A particle in a polyiamond of 19 triangles

·· ▲A ·· ▲B ·· ·· ··
▲C ▼D ▲E ▼F ▲G ▼H ··
▼I ▲J ▼K ▲L ▼M ▲N ▼O
·· ▼P ▲Q ▼R ·· ▼S ··

These equilateral triangles of side 1 are joined along their common edges. Bound the lowest eigenvalue λ₁ of the continuum −∇² with hard walls. How fast do the bounds converge?

Bounds are rounded outwards (lower ones down, upper ones up), and the tabulated levels μ are rounded down. Gaps and errors come from the printed numbers.

The area is 19√3/4, so Faber–Krahn gives λ₁ ≥ 2.208. Along the three lattice directions, chord lengths ℓ are at most (4, 3, 3) in J, K, L and M; (3, 3, 3) in E, F and G; (4, 3, 2) in I and N. Each chord costs at least π²/ℓ², |∇ψ|² is 2/3 of the three squared derivatives' sum, and no triangle, listed or not, has a smaller Σ1/ℓ² than the first, so λ₁ ≥ (2π²/3)(1/16 + 1/9 + 1/9) ≥ 1.873.

Crouzeix–Raviart functions are linear on each triangle and match only at edge midpoints. Their lowest level μ obeys μu = 16u − 4s, where s sums u over the other edges of an edge's two triangles. By Collatz–Wielandt, the largest s/u for any positive u on the 21 inner edges bounds μ from below:

edge | u | s | s/u ≤
AD | 34 | 39 + 75 = 114 | 3.353
BF | 47 | 86 + 75 = 161 | 3.426
CD | 39 | 34 + 24 + 75 = 133 | 3.411
CI | 24 | 39 + 43 = 82 | 3.417
DE | 75 | 34 + 39 + 86 + 98 = 257 | 3.427
EF | 86 | 47 + 75 + 98 + 75 = 295 | 3.431
EK | 98 | 75 + 86 + 81 + 95 = 337 | 3.439
FG | 75 | 47 + 86 + 45 + 79 = 257 | 3.427
GH | 45 | 75 + 79 = 154 | 3.423
GM | 79 | 75 + 45 + 87 + 64 = 271 | 3.431
IJ | 43 | 24 + 81 + 42 = 147 | 3.419
JK | 81 | 98 + 43 + 42 + 95 = 278 | 3.433
JP | 42 | 43 + 81 + 19 = 143 | 3.405
KL | 95 | 98 + 81 + 87 + 60 = 326 | 3.432
LM | 87 | 79 + 95 + 60 + 64 = 298 | 3.426
LR | 60 | 95 + 87 + 23 = 205 | 3.417
MN | 64 | 79 + 87 + 27 + 27 = 220 | 3.438
NO | 27 | 64 + 27 = 91 | 3.371
NS | 27 | 64 + 27 = 91 | 3.371
PQ | 19 | 42 + 23 = 65 | 3.422
QR | 23 | 60 + 19 = 79 | 3.435

So μ ≥ 16 − 4×337/98 = 110/49, from EK. Liu's bound 1/λ₁ ≤ 1/μ + (0.1893h)² allows for what such functions miss on triangles of side h. With h = 1 it gives λ₁ ≥ 2.077. From above, take a continuous piecewise linear ψ with these values on the lattice with h = 1/2, where dots lie on the wall:

         ·       ·
       ·   ·   ·   ·
     ·   4   ·   5   ·   ·   ·
   ·   8  12  13  10   4   ·
 ·   7  15  19  17  10   ·   ·   ·
   ·  10  18  19  12   5   1   ·
     ·  10  14  11   ·   1   ·
       ·   6   6   ·   ·   ·
         ·   ·   ·       ·

With Σψ² = 3003 and Σψψ′ = 7336 over neighbouring pairs, λ₁ ≤ 32(9009 − 7336)/(9009 + 7336) ≤ 3.276. On finer meshes, the same two methods give:

h | edges | μ | lower | upper | gap/upper | time
1/2 | 99 | 2.6791 | 2.6163 | 3.2677 | 20% | 10 ms
1/4 | 426 | 2.82527 | 2.8075 | 3.0437 | 7.8% | 20 ms
1/8 | 1764 | 2.882837 | 2.87819 | 2.96856 | 3.0% | 50 ms
1/16 | 7176 | 2.90616 | 2.90497 | 2.94106 | 1.2% | 0.4 s (also bounding λ₂ to λ₅)

Given λ₂ ≥ 6.57 from the last mesh, Lehmann–Goerisch with 1869 quartic functions narrows this to 2.92284 ≤ λ₁ ≤ 2.92299.

Against λ₁ ≈ 2.92292, halving h divides the lower bound's error by 2.66, 2.58 and 2.49 in turn, and the upper bound's by 2.85, 2.65 and 2.52. The widest corners are 300°, where ψ grows as r^(3/5), so the factor should tend to 2^(6/5) = 2.30 rather than 4.